A donor off centre in a square quantum well in a magnetic field

An electron between hard walls at z = 0 and 0.75 has H = ½(p + A)² − 1/r, with r measured from z = 0.09375 on the axis, and A = 0.25(−y, x), in effective atomic units. In the continuum, enclose E, the lowest level with L_z = 0, measured from (8/9)π² + 0.25.

Bounds are rounded outwards (lower ones down, upper ones up), with the costs Δ rounded down, and θ and the lowest K up. Percentages come from the printed bounds, and the one after “at most” is rounded up.

With ρ the distance in the plane, 1/r ≤ 1/ρ, and dropping the diamagnetic term gives the two-dimensional level n = 1/2, E ≥ −2 − 0.25, the last term being B(L_z − 1)/2.

Subband n is sin(nπz/0.75). The next six subbands, 2, 3, 4, 5, 6 and 7, cost 3, 8, 15, 24, 35 and 48 times (8/9)π² more than the lowest, or at least Δ = 26.3, 70.1, 131, 210, 307 and 421. Hydrogen's ground state and the diamagnetic inequality give ⟨1/r⟩ ≤ √(2⟨K⟩) for the whole kinetic energy K. The ratio of that bound to K's excess over the threshold falls as K grows. So in the higher subbands it is greatest at their lowest K, about 35.4, where it's √70.8/26.3 ≤ θ = 0.32. So 0.68Δ is left after the attraction. Let V(ρ) be the elements of 1/r from the lowest subband, with V₁ the diagonal one. Keeping that subband alone, the planar well of depth V₁ bounds E from above. Completing a square with each higher subband's remaining cost gives the deeper well W = V₁ + ΣV²/(0.68Δ), which bounds it from below. The table shows three of the V. Its W sums five, unrounded, and charges the rest of the variance to the sixth Δ.
ρ | 1/ρ | V₁ | V to 2 | V to 3 | V to 4 | variance of 1/r | W | 0.6/ρ + 0.54 + 0.03125ρ²
0.03 | 33.3 | 5.22 | 3.6 | 2.6 | 1.8 | 26 | 6.15 | 20.5
0.05 | 20.0 | 4.75 | 2.9 | 1.7 | 1.0 | 13 | 5.28 | 12.5
0.08 | 12.5 | 4.25 | 2.2 | 1.0 | 0.46 | 5.9 | 4.54 | 8.04
0.1 | 10.0 | 3.99 | 1.8 | 0.72 | 0.28 | 4.0 | 4.19 | 6.54
0.2 | 5.00 | 3.06 | 0.89 | 0.15 | 0.018 | 0.81 | 3.10 | 3.54
0.3 | 3.33 | 2.46 | 0.49 | 0.013 | −0.0033 | 0.24 | 2.47 | 2.54
0.5 | 2.00 | 1.73 | 0.18 | −0.021 | 0.0013 | 0.033 | 1.73 | 1.75
0.8 | 1.25 | 1.17 | 0.058 | −0.012 | 0.0021 | 0.0035 | 1.17 | 1.31
1 | 1.00 | 0.956 | 0.032 | −0.0073 | 0.0016 | 0.0011 | 0.956 | 1.17
2 | 0.500 | 0.494 | 0.0045 | −0.0012 | 3.2e-4 | 2.2e-5 | 0.494 | 0.965
The last column is proved to exceed W, so E ≥ −0.25 − 0.54 − 0.6²/(2·0.5²) ≥ −1.51. The mean squared separation along z is 0.5625·(43/192 − 0.5/π²) ≈ 0.09748, so far out V₁ ≈ 1/ρ − 0.0487/ρ³.

Fine staircases put V₁'s level between −1.1197 and −1.1164, so E ≤ −1.1164. All the V² add up to the variance of 1/r in the lowest subband, so W's sum can stop after a few terms, with the remainder charged to the next Δ:
terms | next Δ | lower | gap/binding | seconds
0 | 26.3 | −1.1391 | 2.0% | 0.4
1 | 70.1 | −1.1351 | 1.7% | 0.4
2 | 131 | −1.1345 | 1.6% | 0.4
3 | 210 | −1.1344 | 1.6% | 0.4
5 | 421 | −1.1343 | 1.6% | 0.4
So one subband misses at most 1.7% of the binding energy, which is taken at the upper bound. The staircases' own error is 18% of the last gap.

The one-subband state has ⟨ρ⟩ ≈ 0.863 and ⟨V₁⟩ ≈ 1.45, and ⟨V²⟩/Δ is 0.23/26.3 ≈ 0.0087 for 2, 0.049/70.1 ≈ 7.0e-4 for 3, 0.020/131 ≈ 1.5e-4 for 4, 0.0073/210 ≈ 3.5e-5 for 5 and 0.0020/307 ≈ 6.5e-6 for 6 (uncertified).

Moving the donor (at the centre only odd n couple):
its z | θ | lower | upper | gap/binding
0.375 | 0.18 | −1.5313 | −1.5111 | 1.3%
9/32 | 0.32 | −1.4787 | −1.4421 | 2.5%
0.1875 | 0.32 | −1.3201 | −1.2826 | 2.9%
0.09375 | 0.32 | −1.1343 | −1.1164 | 1.6%
0 | 0.32 | −0.99357 | −0.98628 | 0.74%
−0.1875 | 0.32 | −0.81837 | −0.81544 | 0.36%